Josephson array at offset charge 1/2 on the rectangular lattice: moment bootstrap

On the infinite rectangular lattice, each site has a phase θ and an integer charge n = −i∂/∂θ. A site has 2 horizontal bonds and 2 vertical bonds. With ν = n − 1/2 and θ_ij = θ_i − θ_j,
H = ½ Σ ν_i² − 0.05 Σ_horizontal cos θ_ij − 0.15 Σ_vertical cos θ_ij.
Bound the ground-state energy per site, e.

Bounds and proved ranges are rounded outwards (lower ends down, upper ends up). Gaps come from the rounded bounds.

A first lower bound is an uncertainty relation. Let C + iS = 0.05 Σ_horizontal exp i(θ − θ_j) + 0.15 Σ_vertical exp i(θ − θ_j) around a site, so that C² + S² ≤ 0.16. For A = ν − i(3/4)S, A†A ≥ 0 reads ν² ≥ ¾C − (9/16)S². A site's energy is at least ½ν² − ½C ≥ (9/32)C² − (1/8)C − 0.045, so e ≥ −53/900. Using instead ν² ≥ 1/4 and C ≤ 0.4 gives −0.075.

Trial states give the upper bounds 0.0643 from a mean-field product with ⟨n⟩ = 0.50 and |⟨exp iθ⟩| = 0.60; 0.0594 from a product of clusters of 4 sites.

The bootstrap works with the moments of a large periodic lattice's ground state, which stays a ground state when averaged over the space group, complex conjugation, the global phase and (θ, ν) → (−θ, −ν). Let 1 be a neighbour of site 0 across a horizontal bond and 2 be a neighbour across a vertical bond, with a prime for another such neighbour, and average over the choices. Products are Weyl-ordered. Then
e = ½⟨ν²⟩ − 0.05⟨cos(θ₀ − θ₁)⟩ − 0.15⟨cos(θ₀ − θ₂)⟩.
Minimizing this under constraints that the ground state obeys gives a lower bound. For any operators O, the matrix ⟨O†O′⟩ is positive (positivity), and ⟨[H, O]⟩ = 0 (stationarity). As no O can lower the energy, the matrix G(O, O′) = ½⟨O†[H, O′] + O′†[H, O]⟩ is positive too (stability). For example,
⟨[H, ν₀ exp i(θ₀ − θ₁)]⟩ = −0.025 − 0.025⟨cos(θ₁ − θ₁′)⟩ − 0.15⟨cos(θ₁ − θ₂)⟩ − ⟨ν₀ν₁ cos(θ₀ − θ₁)⟩ + ⟨ν₀² cos(θ₀ − θ₁)⟩ + 0.025⟨cos(2θ₀ − 2θ₁)⟩ + 0.025⟨cos(2θ₀ − θ₁ − θ₁′)⟩ + 0.15⟨cos(2θ₀ − θ₁ − θ₂)⟩ = 0
⟨[H, ν₀ exp i(θ₀ − θ₂)]⟩ = −0.075 − 0.05⟨cos(θ₁ − θ₂)⟩ − 0.075⟨cos(θ₂ − θ₂′)⟩ − ⟨ν₀ν₂ cos(θ₀ − θ₂)⟩ + ⟨ν₀² cos(θ₀ − θ₂)⟩ + 0.075⟨cos(2θ₀ − 2θ₂)⟩ + 0.05⟨cos(2θ₀ − θ₁ − θ₂)⟩ + 0.075⟨cos(2θ₀ − θ₂ − θ₂′)⟩ = 0
G(ν, ν) = 0.05⟨cos(θ₀ − θ₁)⟩ + 0.15⟨cos(θ₀ − θ₂)⟩
G(exp(iθ), exp(iθ)) = 1/2
G(ν exp(iθ), ν exp(iθ)) = 1/8 + (3/2)⟨ν²⟩ + 0.05⟨cos(θ₀ − θ₁)⟩ + 0.15⟨cos(θ₀ − θ₂)⟩
G(exp(iθ), ν exp(iθ)) = 1/4 + ⟨ν²⟩

The first rung is positivity for the operators 1, ν₀, and ν_j and exp ±iθ_0j for the 4 neighbours j of site 0. Later rungs add stationarity and stability, which grow with the moments in use, and these groups of operators (not counting any that the first rung has):
phases (25 operators): exp iθ within three steps
far (32 operators): ν and exp iθ_ij on bonds with an end within one step
two-step (28 operators): exp iθ_ik for two-step paths ijk that contain site 0
doubles (44 operators): exp 2iθ_ij on bonds at site 0, and exp ±i(θ_ji + θ_jk) for paths ijk that contain site 0
kicks (26 operators): exp iθ_i times 1, ν_i, ν_j or exp iθ_ij on the same bonds
currents (16 operators): ν_i exp ±iθ_ij there
integers: ⟨O†N(N − 1)O′⟩ is positive for phase factors O, as N = n₀ or n₀ + n_j is a whole number
Each dual certificate is checked in interval arithmetic. Its residual is controlled by a priori bounds from ⟨ν²⟩ ≤ 0.66, which holds because e is at most the energy of n = 0.

Each row keeps the earlier constraints. Where there was a choice, the first column shows the gap that each candidate would leave, and the best was taken. Gaps to 0.0594 are relative to the best trial state's gain over the state n = 0, which is 1/8 − 0.0594 = 0.0656.
gap if added | added | moments | largest matrix | e ≥ | gap | seconds (other candidates excluded)
– | first rung | 16 | 14 | −0.0430 | 156% | 0.01
phases 156%, far 150%, two-step 138%, doubles 132%, kicks 121%, currents 121%, integers 90%, stationarity 156%, stability 156% | integers | 77 | 14 | 0.0001 | 90% | 0.02
phases 90%, far 84%, two-step 77%, doubles 68%, kicks 40%, currents 39%, stationarity 89%, stability 90% | currents | 87 | 30 | 0.0341 | 39% | 0.02
phases 33%, far 31%, two-step 24%, doubles 34%, kicks 33%, stationarity 39%, stability 37% | two-step | 271 | 58 | 0.0435 | 24% | 0.09
phases 24%, far 24%, doubles 23%, kicks 24%, stationarity 24%, stability 24% | doubles | 468 | 102 | 0.0440 | 23% | 0.3
phases 23%, far 23%, kicks 23%, stationarity 23%, stability 23% | far | 627 | 134 | 0.0446 | 23% | 0.5
phases 23%, kicks 23%, stationarity 21%, stability 22% | stationarity | 627 | 134 | 0.0453 | 21% | 0.8
phases 21%, kicks 21%, stability 21% | stability | 831 | 134 | 0.0456 | 21% | 2
phases 21%, kicks 21% | kicks | 831 | 134 | 0.0456 | 21% | 2
– | phases | 993 | 134 | 0.0461 | 20% | 2
The last rung has 99 stationarity equations. Its gap is 112% without integers, 23% without currents, 21% without two-step, 21% without kicks, 21% without phases, 21% without doubles, 21% without far, 21% without stationarity and still 20% without stability.

Some optimal moments of the first and last rungs follow. They are uncertified, and quantities at an optimum use their unrounded values. Extremizing a moment on the last rung, with the energy held below the best trial state's, proves a range for it. A dash marks a first-rung moment that isn't in e.
moment | first rung | last rung | proved range
⟨ν²⟩ | 0.065 | 0.269 | 0.254 to 0.310
⟨cos(θ₀ − θ₁)⟩ | 0.35 | 0.39 | 0.04 to 0.48
⟨cos(θ₀ − θ₂)⟩ | 0.38 | 0.46 | 0.32 to 0.50
⟨ν₀ν₁⟩ | – | −0.02 | −0.15 to 0.12
⟨cos(2θ₀ − 2θ₁)⟩ | – | −0.003 | −0.10 to 0.11
At the last optimum, G(exp(iθ), ν exp(iθ))² ≤ G(exp(iθ), exp(iθ)) G(ν exp(iθ), ν exp(iθ)) reads 0.519² ≤ 0.500 × 0.617. In all, 0.0461 ≤ e ≤ 0.0594.

With integers, currents, two-step, doubles and far added, at other Josephson couplings:
factor | e ≥ | trial state's e | ⟨ν²⟩
1/4 | 0.1067 | 0.1108 | 0.249 to 0.266
1/2 | 0.0873 | 0.0951 | 0.249 to 0.288
2 | −0.054 | −0.027 | 0.25 to 0.47
4 | −0.286 | −0.241 | 0.28 to 0.71